Eleven impenetrable particles of unequal masses

Point particles of masses 3, 6, 3, 3, 1, 2, 1, 3, 3, 4 and 4 keep that order in a hard box of length 1. H = −Σ(1/mᵢ)∂ᵢ², and ψ vanishes at every contact, so this is a billiard in an 11-simplex. Bound its ground energy E, in units of π².

Bounds are rounded outwards (lower ones down, upper ones up). Percentages come from the printed bounds.

Equal masses m are free fermions with E = 506/m, and adding mass lowers E, so 253/3 ≤ E ≤ 506.

Let s₀, …, s₁₁ be the gaps. Their product φ is positive, and its local energy Hφ/φ, whose minimum is a lower bound (Barta), is 2/(3s₀s₁) + 1/(3s₁s₂) + 2/(3s₂s₃) + 2/(3s₃s₄) + 2/(s₄s₅) + 1/(s₅s₆) + 2/(s₆s₇) + 2/(3s₇s₈) + 2/(3s₈s₉) + 1/(2s₉s₁₀) + 1/(2s₁₀s₁₁). Apply AM–GM with the weights (6, 3, 5, 4, 8, 4, 8, 4, 5, 4, 6)/57. The resulting monomial is least at s = (6, 9, 8, 9, 12, 12, 12, 12, 9, 9, 10, 6)/114, so π²E ≥ 8×57³/(6¹²·8²⁸·9³⁶·10¹⁰·12⁵⁶·15¹⁰·16⁴·18⁹·24⁶)^(1/57), or E ≥ 124.8.

Dropping the kinetic energy of every (k + 1)-th particle turns it into a wall that may stand anywhere. A block between walls costs e/length², and by Hölder the blocks together cost at least (Σ∛e)³. Unequal blocks are triangles and tetrahedra, certified by finite elements. Their e and all cube roots are rounded down.

k | frozen particles | blocks' masses and e | cost
1 | 1, 3, 5, 7, 9, 11 | (6) 1/6; (3) 1/3; (2) 1/2; (3) 1/3; (4) 1/4 | (0.550 + 0.693 + 0.793 + 0.693 + 0.629)³ ≥ 37.86
1 | 2, 4, 6, 8, 10 | (3) 1/3; (3) 1/3; (1) 1; (1) 1; (3) 1/3; (4) 1/4 | (0.693 + 0.693 + 1 + 1 + 0.693 + 0.629)³ ≥ 104.3
2 | 1, 4, 7, 10 | (6, 3) 1.214; (1, 2) 3.643; (3, 3) 5/3; (4) 1/4 | (1.066 + 1.538 + 1.185 + 0.629)³ ≥ 86.23
2 | 2, 5, 8, 11 | (3) 1/3; (3, 3) 5/3; (2, 1) 3.643; (3, 4) 1.450 | (0.693 + 1.185 + 1.538 + 1.131)³ ≥ 94.01
2 | 3, 6, 9 | (3, 6) 1.214; (3, 1) 3.111; (1, 3) 3.111; (4, 4) 5/4 | (1.066 + 1.459 + 1.459 + 1.077)³ ≥ 129.6
3 | 1, 5, 9 | (6, 3, 3) 3.752; (2, 1, 3) 7.924; (4, 4) 5/4 | (1.553 + 1.993 + 1.077)³ ≥ 98.80
3 | 2, 6, 10 | (3) 1/3; (3, 3, 1) 7.330; (1, 3, 3) 7.330; (4) 1/4 | (0.693 + 1.942 + 1.942 + 0.629)³ ≥ 141.0
3 | 3, 7, 11 | (3, 6) 1.214; (3, 1, 2) 7.924; (3, 3, 4) 4.237 | (1.066 + 1.993 + 1.618)³ ≥ 102.3
3 | 4, 8 | (3, 6, 3) 3.907; (1, 2, 1) 11.72; (3, 4, 4) 3.888 | (1.575 + 2.271 + 1.572)³ ≥ 159.0

Each particle moves in k of its k + 1 rows, so E ≥ 37.86 + 104.3 ≥ 142.1, E ≥ (86.23 + 94.01 + 129.6)/2 ≥ 154.9 and E ≥ (98.80 + 141.0 + 102.3 + 159.0)/3 ≥ 167.0. From above, try Πsᵃ, with a power a for each gap.

gap | adjacent Σ1/m | a | Σ(1/m)/(2a − 1) | mean s
s₀ | 1/3 | 1 | 1/3 | 3/45 = 0.067
s₁ | 1/3 + 1/6 = 1/2 | 5/4 | 1/3 | 3.5/45 = 0.078
s₂ | 1/6 + 1/3 = 1/2 | 5/4 | 1/3 | 3.5/45 = 0.078
s₃ | 1/3 + 1/3 = 2/3 | 5/4 | 4/9 | 3.5/45 = 0.078
s₄ | 1/3 + 1 = 4/3 | 7/4 | 8/15 | 4.5/45 = 0.100
s₅ | 1 + 1/2 = 3/2 | 7/4 | 3/5 | 4.5/45 = 0.100
s₆ | 1/2 + 1 = 3/2 | 7/4 | 3/5 | 4.5/45 = 0.100
s₇ | 1 + 1/3 = 4/3 | 7/4 | 8/15 | 4.5/45 = 0.100
s₈ | 1/3 + 1/3 = 2/3 | 5/4 | 4/9 | 3.5/45 = 0.078
s₉ | 1/3 + 1/4 = 7/12 | 5/4 | 7/18 | 3.5/45 = 0.078
s₁₀ | 1/4 + 1/4 = 1/2 | 5/4 | 1/3 | 3.5/45 = 0.078
s₁₁ | 1/4 | 1 | 1/4 | 3/45 = 0.067

With Σ(2a + 1) = 45 and the fourth column's sum, Dirichlet's integral gives π²E ≤ 44×43×(923/180)/4. A polynomial factor improves on it:

degree | terms | E ≤ | excess over 167.0 | time
0 | 1 | 245.8 | 47% | 8 ms
1 | 12 | 243.1 | 46% | 9 ms
2 | 78 | 224.0 | 34% | 20 ms
3 | 364 | 217.8 | 30% | 0.3 s

So 167.0 ≤ E ≤ 217.8, where the lower bound is that of k = 3. The last trial state has the mean gaps (0.064, 0.073, 0.074, 0.080, 0.103, 0.106, 0.106, 0.103, 0.081, 0.077, 0.073, 0.060).